The third electron miniband of a CdTe/CdMgTe superlattice with six layers in 17.2 nm

At zero in-plane momentum, an electron's envelope u(z) has H = −(d/dz) p (d/dz) + V, with p = (38.1/m) meV nm² for a relative mass m. These model layers repeat without end:

layer | material | d (nm) | V (meV) | m
1 | Cd0.7Mg0.3Te | 1.5 | 360 | 0.12
2 | CdTe | 7 | 0 | 0.1
3 | Cd0.9Mg0.1Te | 1.2 | 120 | 0.11
4 | Cd0.7Mg0.3Te | 1.5 | 360 | 0.12
5 | CdTe | 4 | 0 | 0.1
6 | Cd0.9Mg0.1Te | 2 | 120 | 0.11

Enclose miniband 3 for all Bloch vectors, in meV.

All bounds are rounded outwards (lower ones down, upper ones up). Widths, gaps and percentages come from the printed bounds.

A free (Neumann) cut lets u jump, so it can only lower the levels. A hard (Dirichlet) one forces u = 0, and can only raise them. Neither leaves any dependence on the Bloch vector. Cutting all six interfaces leaves boxes with levels V + p(jπ/d)², from j = 0 if free and j = 1 if hard. Here p ≈ 317.50, 381.00, 346.364, 317.50, 381.00, 346.364 and pπ²/d² ≈ 1392.7, 76.741, 2373.9, 1392.7, 235.02, 854.62. Rounded outwards, the free levels start 0, 0, 76, 120 and the hard ones 77, 236, 307, 691.

Cutting through the middles of layers 1 and 4 leaves two wells.

between layers | lowest free levels ≥ | lowest hard levels ≤
1 and 4 | 33.7, 131.7, 280.9 | 43.8, 173.6, 384.2
4 and 1 | 64.0, 220.8 | 87.7, 318.5

Sorted, these put miniband 3 in [131.7, 173.6] and miniband 4 above 220.8, which proves a gap between them.

Each level is certified by a count. A layer's solution with end values u and w gives ⟨H − E⟩ = a(u² + w²) − 2buw, where q = √(|E − V|/p), a = pq cot qd and b = pq/sin qd (hyperbolic if E < V). Adding these forms gives an exact Schur complement, a cyclic matrix in which neighbouring interfaces couple by −b (the last by +b if u is antiperiodic). So the levels below E number Σ ⌊qd/π⌋, over layers with E > V, plus that matrix's negative pivots (Wittrick–Williams).

By Floquet theory the bottom of miniband 3 is the third periodic level. At E = 146.4, with p and q unrounded in the later columns:

layer | E − V | q | qd | a | b
1 | −213.6 | 0.8202 | 1.230 | 309.04 | 166.39
2 | 146.4 | 0.6199 | 4.339 | 92.48 | −253.64
3 | 26.4 | 0.2761 | 0.331 | 278.00 | 293.98
4 | −213.6 | 0.8202 | 1.230 | 309.04 | 166.39
5 | 146.4 | 0.6199 | 2.480 | −303.01 | 384.18
6 | 26.4 | 0.2761 | 0.552 | 155.21 | 182.31

From the interface before layer 1, the diagonal is 464.25, 401.52, 370.48, 587.04, 6.03, −147.80 and the corner entry −182.31. These rounded entries have pivots 464, 342, 182, 113, −239, 4.0, of the same signs as the exact ones, so the count is 1 + 1 = 2 and the bottom is above 146.4.

The top of miniband 3 is the third antiperiodic level. At E = 153.5:

layer | E − V | q | qd | a | b
1 | −206.5 | 0.8065 | 1.210 | 306.07 | 167.67
2 | 153.5 | 0.6347 | 4.443 | 66.73 | −250.87
3 | 33.5 | 0.3110 | 0.373 | 275.11 | 295.45
4 | −206.5 | 0.8065 | 1.210 | 306.07 | 167.67
5 | 153.5 | 0.6347 | 2.539 | −351.48 | 426.64
6 | 33.5 | 0.3110 | 0.622 | 150.25 | 184.87

From the interface before layer 1, the diagonal is 456.32, 372.80, 341.84, 581.18, −45.41, −201.23 and the corner entry 184.87. These rounded entries have pivots 456, 311, 140, −44.1, 592, −8.3, of the same signs as the exact ones, so the count is 1 + 2 = 3 and the top is below 153.5.

Bisecting on the same count gives the levels for each choice of cut:

cut at | bottom ≥ | top ≤ | excess over the last row's width | time
every interface | 76 | 307 | 3186% | –
every barrier | 131.7 | 173.6 | 496% | 0.3 s
middle of layer 1 only | 138.2 | 164.9 | 280% | 80 ms on average
middle of layer 2 only | 76.3 | 166.6 | 1184% | –
middle of layer 3 only | 125.0 | 188.5 | 803% | –
middle of layer 4 only | 142.2 | 157.1 | 112% | –
middle of layer 5 only | 91 | 215 | 1664% | –
middle of layer 6 only | 145.56 | 153.46 | 12% | –
no cut | 146.43 | 153.46 | – | 67 ms

The free cut in layer 1 loses about 8.2 at the bottom. Adding γu² just after it and subtracting γu² just before it changes nothing in the uncut crystal, but makes the bound 143.84 at γ = 83, 146.42 at γ = 170 and 92.03 at γ = 330 meV nm. These γ are chosen from the uncut crystal's edge state, as about half, once and twice its p(du/dz)/u ≈ 167 there.

With no cut, the bottom is also at most 146.44 and the top at least 153.45, so the width lies in [7.01, 7.03]. Miniband 2 ends in [76.31, 76.32], so the gap below lies in [70.11, 70.13]. Miniband 4 starts in [242.72, 242.73], so the gap above lies in [89.26, 89.28].